Delsarte–Yudin bounds for 64 axes on ℝP⁴ with the logarithmic repulsion −ln r

N = 64 undirected axes in ℝ⁵ act as classical particles. Two at an angle θ have the distance r = sin θ. The energy E sums −ln r over all 2016 pairs, and E₀ is its minimum.

Bounds are rounded outwards (lower ones down, upper ones up). Gaps come from the printed bounds, and shares of the gap are rounded so that they add up.

With t = cos²θ, a pair has f(t) = −½ ln(1 − t). The zonal polynomials of ℝP⁴ are P₁ = (5t − 1)/4, P₂ = (21t² − 14t + 1)/8, P₃ = (429t³ − 495t² + 135t − 5)/64, P₄ = (2431t⁴ − 4004t³ + 2002t² − 308t + 7)/128, … By the addition theorem, each structure factor S_k = 1 + (1/32) Σ_pairs P_k(t) is a sum of squares. For h = Σ c_k P_k,
E = 2048 c₀ − 32 h(1) + Σ_pairs (f − h) + 32 Σ_(k≥1) c_k S_k,
so E₀ ≥ 2048 c₀ − 32 h(1) if h ≤ f and c₁, c₂, … ≥ 0.

Where should h touch f? The uniform moments are ⟨t^j⟩ = 1/5, 3/35, 1/21, 1/33, … If S₁ to S_m vanished, a particle's 63 partners would have Σ t^j = 64⟨t^j⟩ − 1 = 59/5, 157/35, 43/21, 31/33, … up to j = m. Rule m, the Gauss or Radau quadrature for these sums, puts w partners at each root t of a polynomial. As f's derivatives are nonnegative, its Hermite interpolant there is an h ≤ f. Each has c_k ≥ 0, and proves E₀ ≥ 32 Σ w f. The last column is the rule's own 1 + Σ w P_(m+1)(t), which no real configuration can make negative. All entries are calculated from the unrounded t and w.
m | polynomial | t (w) | f(t) | lower bound | S_(m+1)
1 | 315t − 59 | 0.187 (63) | 0.1037 | 209.0 | −6.0
2 | t(413t − 157) | 0 (31.96), 0.380 (31.04) | 0, 0.2391 | 237.53 | −2.3
3 | 1029t² − 546t + 29 | 0.060 (43.46), 0.471 (19.54) | 0.03087, 0.3181 | 241.850 | 0.39
At m = 4 the rule needs w = −140 at t = 0. Rule 3 has S₅ = 3.7, S₆ = −1.2, S₇ = 1.4, S₈ = 1.2, S₉ = 1.2.

For an explicit h of degree 3, round the nodes to 0.05, 0.05, 0.45, 0.45 (doubled where h is tangent). Calculated unrounded and shown to 6 decimals, f's divided differences are
order 0: 0.025647, 0.025647, 0.298919, 0.298919
order 1: 0.526316, 0.68318, 0.909091
order 2: 0.39216, 0.564778
order 3: 0.431546
h = 0.025647 + 0.526316(t − 0.05) + 0.39216(t − 0.05)² + 0.431546(t − 0.05)²(t − 0.45)
= −0.000174 + 0.507598t + 0.154809t² + 0.431546t³
= 0.135165 + 0.645569 P₁ + 0.248666 P₂ + 0.06438 P₃.
Here f − h = (t − 0.05)²(t − 0.45)² f⁽⁴⁾(ξ)/24 ≥ 0, h(1) = 1.09378 and E₀ ≥ 241.81.

Rule 3 violates S₆ ≥ 0. Linear programs go further, with h ≤ f proved in interval arithmetic.
degree | k > 3 held at S_k ≈ 0 | nearest shells t (w) with w ≥ 0.01, uncertified | lower bound | next S_k ≤ −0.002 (k ≤ 16) | seconds
6 | 6 | 0 (10.57), 0.088 (34.05), 0.479 (18.37) | 242.005 | – | 0.05

The best of 1000 numerical descents has, numerically, 18 kinds of site, with t from 7×10⁻⁶ to 0.588. Its verified energy gives 242.005 ≤ E₀ ≤ 242.378. Random positions average 282.62, so the correlation energy (the amount that the upper bound saves) is 40.24. Relative to the correlation energy, the gap is 83% at degree 1, 12% at 2, 1.3% at 3 and 0.93% at 6.

Of the remaining gap of 0.373, Σ (f − h) supplies 70.7% (all shares are uncertified, and from unrounded values). Here the trial's pairs are assigned to the relaxed optimum's nearest shell in t:
r | partners, relaxed | partners, trial | share of gap
0.722 | 18.4 | 18 | 51.0%
0.955 | 34.1 | 28.5 | 17.0%
1.000 | 10.6 | 16.5 | 2.7%
The S_k supply 29.3%. Forbidding P_k at degree 6 adds the last column to the relative gap. A 0 means zero within the solvers' tolerance.
k | c_k | relaxed S_k | trial S_k | share of gap | loss
1 | 0.648 | 0 | 4.1×10⁻⁵ | 0.2% | 510%
2 | 0.254 | 0 | 0.00074 | 1.6% | 74%
3 | 0.0688 | 0 | 0.017 | 10.1% | 10%
4 | 0 | 0.63 | 0.94 | 0% | 0
5 | 0 | 3.0 | 2.3 | 0% | 0
6 | 0.00471 | 0 | 0.43 | 17.4% | 0.38%

No slack term can exceed the gap, so a ground state has every r ≥ 0.26 (by interval bounds on the last f − h; the trial's least is 0.642) and S₁ ≤ 0.373/(32c₁) ≤ 0.018.